Covering a molecule with small reduced density matrices: 12 electrons in 8 orbitals of chloramine with its N–Cl bond stretched to 1.95 Å

Chloramine (ClH₂N, SMILES NCl), with its N–Cl bond stretched from 1.75 to 1.95 Å. Its heavy atoms lie in the xy plane. Bond lengths in Å: N–H3 1.02. We keep 12 electrons in 8 localized RHF/def2-SVP orbitals, and freeze the other 14. Filled in the mean field: 1 = s(Cl), 2 = σ(N–H3), 3 = sp(N), 4 = pz(Cl), 5 = p(Cl), 6 = σ(N–Cl). Empty: 7 = σ*(N–Cl), 8 = σ*(N–H3).

H = Σ h_pq E_pq + ½ Σ (pq|rs)(E_pq E_rs − δ_qr E_ps), where E_pq = a_p†a_q + b_p†b_q, and a and b annihilate up and down electrons. Our bounds are for this finite model, defined by these rounded integrals, with h_pq = h_qp, (pq|rs) = (qp|rs) = (rs|pq) and all others zero. Repulsion integrals under 12 were replaced by their mean field. All energies are in millihartree.
h11 = −5136, h22 = −4834, h33 = −4610, h44 = −4585, h55 = −4586, h66 = −5119, h77 = −4737, h88 = −3637, h12 = −11, h13 = −8, h16 = −317, h17 = 220, h23 = −179, h24 = −27, h25 = 12, h26 = −168, h27 = −143, h28 = −588, h35 = −44, h36 = −137, h37 = −157, h38 = −27, h56 = 2, h67 = −26, h68 = −2, h78 = 13
(11|11) = 599, (11|22) = 218, (11|33) = 229, (11|44) = 529, (11|55) = 531, (11|66) = 399, (11|77) = 388, (11|88) = 207, (22|22) = 785, (22|33) = 529, (22|44) = 233, (22|55) = 231, (22|66) = 408, (22|77) = 455, (22|88) = 678, (33|33) = 754, (33|44) = 242, (33|55) = 244, (33|66) = 435, (33|77) = 496, (33|88) = 496, (44|44) = 534, (44|55) = 475, (44|66) = 398, (44|77) = 375, (44|88) = 221, (55|55) = 536, (55|66) = 398, (55|77) = 375, (55|88) = 219, (66|66) = 543, (66|77) = 511, (66|88) = 375, (77|77) = 538, (77|88) = 419, (88|88) = 656
(14|14) = 112, (15|15) = 113, (16|16) = 42, (17|17) = 51, (23|23) = 34, (26|26) = 22, (27|27) = 29, (28|28) = 165, (36|36) = 26, (37|37) = 40, (38|38) = 31, (45|45) = 30, (46|46) = 21, (47|47) = 17, (56|56) = 20, (57|57) = 17, (67|67) = 159, (68|68) = 12, (78|78) = 20
(11|16) = −17, (11|17) = 27, (11|27) = 15, (11|28) = 19, (11|37) = 22, (11|67) = −126, (22|16) = 19, (22|17) = −39, (22|23) = 14, (22|28) = 58, (22|37) = −18, (22|38) = 33, (22|67) = 152, (22|68) = 21, (33|16) = 21, (33|17) = −43, (33|23) = 38, (33|28) = 137, (33|36) = 19, (33|67) = 169, (33|68) = −13, (33|78) = −28, (44|16) = 15, (44|26) = 13, (44|27) = 15, (44|28) = 20, (44|37) = 21, (44|67) = −103, (55|16) = 15, (55|26) = 12, (55|27) = 15, (55|28) = 21, (55|37) = 21, (55|67) = −104, (66|16) = 51, (66|17) = −55, (66|26) = 30, (66|27) = 26, (66|28) = 80, (66|36) = 26, (66|37) = 31, (66|38) = −12, (66|67) = 24, (77|16) = 26, (77|17) = −39, (77|26) = 20, (77|27) = 18, (77|28) = 111, (77|36) = 18, (77|37) = 21, (77|67) = 71, (88|16) = 17, (88|17) = −35, (88|38) = 27, (88|67) = 135, (88|68) = 18
(14|46) = 16, (14|47) = −14, (15|56) = 15, (15|57) = −14, (16|17) = −45, (23|28) = 16, (23|38) = 23, (26|27) = 24, (26|28) = 13, (26|78) = 15, (27|37) = 14, (27|68) = 13, (27|78) = 20, (28|38) = −12, (28|67) = 59, (36|37) = 30, (46|47) = −17, (56|57) = −17, (68|78) = 14

We want to raise a lower bound on the energy E of the lowest singlet by treating small clusters of orbitals exactly. Which clusters should they be, and how much does it matter that they agree where they overlap? The variational 2-RDM (two-electron reduced density matrix) lower bound, or bootstrap, is a semidefinite program. Its unknowns are the one- and two-body moments (expectation values), and it minimizes ⟨H⟩ under conditions that the true state meets. The moments that it finds, the minimizer, need not be those of any state. They can be taken real, and averaged over spin rotations. We start with the sum rules ⟨N⟩ = 12, ⟨E_pq N⟩ = 12⟨E_pq⟩ and ⟨S²⟩ = 0, and with ⟨O†O⟩ ≥ 0 for every O that removes two electrons (the P condition), adds two (Q) or moves one (G). At each step we try several further conditions, and keep the cheapest that gains at least two thirds as much as the best.

For orbital 1, say, α1 = a1†a1, β1 = b1†b1, α1′ = 1 − α1, n1 = E11, m1 = 2 − n1, S1 is its spin, and s1 and d1 project on single and double occupation. A configuration lists the number of electrons in each orbital. The upper bound comes from a trial state, here the lowest singlet eigenvector, at −32886.697. Its main configurations, with their weights rounded down, are 22222200 94.9%, 22222020 3.0%, 20222202 0.71%, 21222111 0.29%, 22022220 0.18%, 22122120 0.16%. Numbers are computed in floating point unless they are called proved. Proved bounds are rounded outwards. Unproved energies and gains can be off by 1 in their last digit, as we round them so that they add up. Working uses the printed numbers, an expectation value given without working uses the unrounded moments, and a 0 may be a small number rounded.

Step 1. P, Q and G give −32889.407, which leaves a gap of 2.710. We show a few of the moments, rounded, in units of 10⁻⁴. We mostly pick ones that differ a lot from the trial state's, or that a test below depends on.
moment | meaning | trial state | minimizer
d8 | σ*(N–H3) doubly occupied | 85 | 102
m2n7 | holes in σ(N–H3) times electrons in σ*(N–Cl) | 58 | 148
n7n8 | electrons in σ*(N–Cl) times electrons in σ*(N–H3) | 49 | 170
S6·S8 | spin correlation of σ(N–Cl) and σ*(N–H3) | 7 | 14
S7·S8 | spin correlation of σ*(N–Cl) and σ*(N–H3) | −15 | −20
E82² | a pair from σ(N–H3) to σ*(N–H3) | −1729 | −1844
E72E86 | electrons from σ(N–H3) to σ*(N–Cl) and from σ(N–Cl) to σ*(N–H3) | 6 | −187
Against the trial state, the minimizer changes the terms of H that move no electrons by +3.99. Among the others, it saves most on moving a pair from σ(N–H3) to σ*(N–H3) (−1.90), then two electrons from σ(N–H3) and σ(N–Cl) to σ*(N–Cl) and σ*(N–H3) (−1.39), then a pair from σ(N–Cl) to σ*(N–Cl) (−1.05).
With K = n7 + n8 electrons excited, ⟨K(K − 1)⟩/⟨K⟩ would be 1 for double excitations alone. It is 1.01 in the trial state and 1.24 in the minimizer, whose excitations come in larger bunches.

Erdahl's T1 condition is ⟨O†O + OO†⟩ ≥ 0 for any sum O of products of three annihilators. The three-body terms cancel. T2 is like T1, but for products of a creator followed by two annihilators. The negative eigenvalues of the whole T1 matrix, over spin orbitals, add up to −258 in those units, with most weight on products of the orbitals 268 (16%), 278 (13%), 678 (9%) and 288 (9%). Those of T2 add up to −2278, led by 7†28 (5%), 6†28 (4%), 8†28 (4%) and 8†78 (4%).

To find the numbered tests, we scan thousands of simple inequalities at the minimizer, and pick a few that it breaks, favouring short ones with a large estimated gain.

(1) The spin of σ*(N–H3) can't pair fully with σ(N–H3) and σ*(N–Cl) at once. They have spin j ≤ 1, and its product with a spin ½ is at least −(j + 1)/2. So S8·(S2 + S7) ≥ −s8.
⟨s8 + S2·S8 + S7·S8⟩ = 28 + (−17) + (−20) = −9, which is impossible. The trial state gives 1.6.

(2) The spin of σ(N–Cl) can couple to σ*(N–H3) only while that holds one electron, and S6·S8 is −¾ in a singlet and ¼ in a triplet. So S6·S8 ≤ ¼ s8.
⟨¼ s8 − S6·S8⟩ = ¼(28) − 14 = −7, which is impossible. The trial state gives 1.

We can ask that a few orbitals have a positive reduced density matrix, with only the electron numbers and spins that the other orbitals can complete. Its higher moments are new unknowns, shared with any other condition on those orbitals.
A condition's cost is its number of Lagrange multipliers: one for an equation or inequality, and r(r + 1)/2 for each spin block with r rows, which makes 6304 for P, Q and G. Its least eigenvalue is that of its matrix at the current minimizer, in the moments' units, with a row for each distinct product of operators. Its gain is the rise in the bound when we add it and solve again. A density matrix has a row for each allowed state. Higher moments are chosen to make the least eigenvalue as large as possible, even where kept conditions share them.
We rank the small sets of orbitals by an estimate of their gain, and try the leading ones and a few others. Once we have kept two sets of four orbitals, we rank only sets of three, and try a set of four only if a test points to it or it was a runner-up in the last step.
condition | cost | least eigenvalue | gain
density matrix of {6,8} | 15 | −3.7 | 0.081
density matrix of {2,3,8} | 91 | −1.1 | 0.505
density matrix of {2,7,8} | 91 | −1.9 | 0.610
density matrix of {3,6,8} | 91 | −1.4 | 0.137
density matrix of {6,7,8} | 91 | −1.4 | 0.198
density matrix of {2,3,7,8} | 507 | −1.7 | 1.660
density matrix of {2,6,7,8} | 507 | −1.7 | 2.015
We keep the density matrix of {2,6,7,8}, and the gap falls to 0.695.

T2′ extends T2 by letting each of its two squares add its own single annihilators, on any of the same orbitals, to O. Braces limit O to some orbitals. Doublet or quartet limits O to that spin. An independent density matrix keeps its higher moments to itself, which matters only if it has two or more orbitals in common with another.
How much of that density matrix was needed? Each of these follows from it, and is tried in its place.
condition | cost | least eigenvalue | gain | part of its gain
T1 on {2,6,7,8} | 220 | −12 | 0.289 | 14%
quartet T2 on {2,6,7,8} | 300 | −19 | 1.053 | 52%
density matrices of {2,6,7}, {2,6,8}, {2,7,8} and {6,7,8} | 364 | −1.9 | 0.765 | 38%
independent density matrices of {2,6,7}, {2,6,8}, {2,7,8} and {6,7,8} | 364 | – | 0.662 | 33%
T2′ on {2,6,7,8} | 2928 | −37 | 1.449 | 72%
T1 on {2,6,7,8} plus T2′ on {2,6,7,8} | 3148 | – | 1.449 | 72%

Step 2.
moment | meaning | trial state | minimizer
m2n8 | holes in σ(N–H3) times electrons in σ*(N–H3) | 347 | 363
m3n8 | holes in sp(N) times electrons in σ*(N–H3) | 29 | 53
n7n8 | electrons in σ*(N–Cl) times electrons in σ*(N–H3) | 49 | 83
E82² | a pair from σ(N–H3) to σ*(N–H3) | −1729 | −1751
E83² | a pair from sp(N) to σ*(N–H3) | −384 | −513

(3) This tests the amplitude for moving an electron from σ(N–H3) to sp(N) with the T2 operators u = b7†a2a8, v = b7†a3a8 and w = b8†a2a7, writing (u,v) for ⟨u†v + vu†⟩.
(u,u) = ⟨α2β7′α8 + α2′β7α8′⟩ = ⟨½ n8 + ¼ m2n7 − ¼ m2n8 − ¼ n7n8 + ⅓ S2·S7 + ⅓ S2·S8 + ⅓ S7·S8⟩ = ½(218) + ¼(72) − ¼(363) − ¼(83) + ⅓(4) + ⅓(−17) + ⅓(−17) = 5.5
(v,v) = ⟨α3β7′α8 + α3′β7α8′⟩ = ⟨½ n8 + ¼ m3n7 − ¼ m3n8 − ¼ n7n8 + ⅓ S3·S7 + ⅓ S3·S8 + ⅓ S7·S8⟩ = ½(218) + ¼(144) − ¼(53) − ¼(83) + ⅓(−12) + ⅓(0) + ⅓(−17) ≈ 101
(w,w) = ⟨α2α7β8′ + α2′α7′β8⟩ = ⟨½ n7 − ¼ m2n7 + ¼ m2n8 − ¼ n7n8 + ⅓ S2·S7 + ⅓ S2·S8 + ⅓ S7·S8⟩ = ½(805) − ¼(72) + ¼(363) − ¼(83) + ⅓(4) + ⅓(−17) + ⅓(−17) = 444.5
(u,v) = ⟨−a3†a2β7 + a3†a2α8⟩ = ⟨−⅓ E32n7 + ⅙ E32n8 − ⅙ E72E37 − ⅙ E82E38⟩ = −⅓(−8) + ⅙(78) − ⅙(−7) − ⅙(−43) = 24
(u,w) = ⟨−a8†b8†b7a7⟩ = ⟨−½ E87²⟩ = −½(52) = −26
(v,w) = 0
For O = 17u − 4v + w, (O,O) = 289(5.5) + 16(101) + 444.5 − 136(24) + 34(−26) − 8(0) = −498, which is impossible. The trial state gives 907.

condition | cost | least eigenvalue | gain if independent | gain
density matrix of {2,3,8} | 91 | −0.40 | 0.057 | 0.063
density matrix of {2,4,8} | 91 | −0.02 | 0.001 | 0.001
density matrix of {3,5,8} | 91 | −0.03 | – | 0.001
density matrix of {5,6,7} | 91 | 0 | 0.000 | 0.000
density matrix of {2,3,6,7} | 507 | −0.41 | 0.290 | 0.407
density matrix of {2,3,6,8} | 507 | −0.50 | 0.288 | 0.373
density matrix of {2,3,7,8} | 507 | −0.56 | 0.383 | 0.430
We keep the density matrix of {2,3,7,8}, and the gap falls to 0.265.

Step 3.
moment | meaning | trial state | minimizer
m3 | holes in sp(N) | 79 | 83
n7 | electrons in σ*(N–Cl) | 791 | 798
n8 | electrons in σ*(N–H3) | 204 | 210
E82² | a pair from σ(N–H3) to σ*(N–H3) | −1729 | −1736
E82E76 | electrons from σ(N–H3) to σ*(N–H3) and from σ(N–Cl) to σ*(N–Cl) | −931 | −948

The negative eigenvalues of T1 add up to −7, led by 677 (25%), 678 (20%), 377 (11%) and 288 (10%). Those of T2 add up to −218, led by 6†67 (4%), 3†67 (3%), 6†26 (3%) and 3†23 (2%).

condition | cost | least eigenvalue | gain if independent | gain
density matrix of {1,2,3} | 91 | 0 | 0.000 | 0.000
density matrix of {2,3,4} | 91 | −0.01 | 0.001 | 0.001
density matrix of {2,4,8} | 91 | −0.01 | 0.001 | 0.001
density matrix of {3,5,6} | 91 | 0 | – | 0.001
density matrix of {2,3,6,7} | 507 | −0.14 | 0.066 | 0.091
density matrix of {2,3,6,8} | 507 | −0.13 | 0.050 | 0.086
We keep the density matrix of {2,3,6,7}, and the gap falls to 0.174.

Step 4. The unit is now 10⁻⁵.
moment | meaning | trial state | minimizer
m3 | holes in sp(N) | 793 | 814
n7 | electrons in σ*(N–Cl) | 7907 | 7958
n8 | electrons in σ*(N–H3) | 2043 | 2081
E82 | an electron from σ(N–H3) to σ*(N–H3) | −1851 | −1852
E82E76 | electrons from σ(N–H3) to σ*(N–H3) and from σ(N–Cl) to σ*(N–Cl) | −9307 | −9441
Against the trial state, the minimizer changes the terms of H that move no electrons by +0.588. Among the others, it saves most on moving two electrons from σ(N–H3) and σ(N–Cl) to σ*(N–Cl) and σ*(N–H3) (−0.144), then an electron from σ(N–H3) to σ*(N–H3) (−0.107), then a pair from σ(N–H3) to σ*(N–H3) (−0.104).

condition | cost | least eigenvalue | gain if independent | gain
density matrix of {1,5,7} | 91 | 0 | – | 0.000
density matrix of {2,3,4} | 91 | −0.14 | 0.000 | 0.000
density matrix of {2,3,5} | 91 | −0.16 | 0.000 | 0.000
density matrix of {2,4,8} | 91 | −0.17 | 0.001 | 0.001
density matrix of {2,3,6,8} | 507 | −0.54 | 0.015 | 0.038
We keep the density matrix of {2,3,6,8}, and the gap falls to 0.136.

In one more step we solve with 5 conditions, but the one that we would keep narrows the gap by only 1%. We stop without it.

These four additions cost 2028. Leaving out each addition in turn would lose 0.553, 0.031, 0.043 and 0.038. For comparison, P, Q and G would leave 1.338 with all of T1 at a cost of 15792, or 0.032 with all of T2′ at a cost of 164856.

For the conditions that we kept, the Lagrange multipliers write H as a constant plus terms with nonnegative expectation values (a sum-of-squares certificate, too long to print). Rounding them and the trial state, checking in exact arithmetic and rounding the result outwards proves −32886.834 ≤ E ≤ −32886.697.
Evaluating the certificate in the trial state shows where the remaining gap is, rounded so as to add up: 0.006 in P, 0.019 in Q, 0.085 in G, 0.010 in the density matrix of {2,6,7,8}, 0.006 in the density matrix of {2,3,7,8}, 0.006 in the density matrix of {2,3,6,7} and 0.004 in the density matrix of {2,3,6,8}.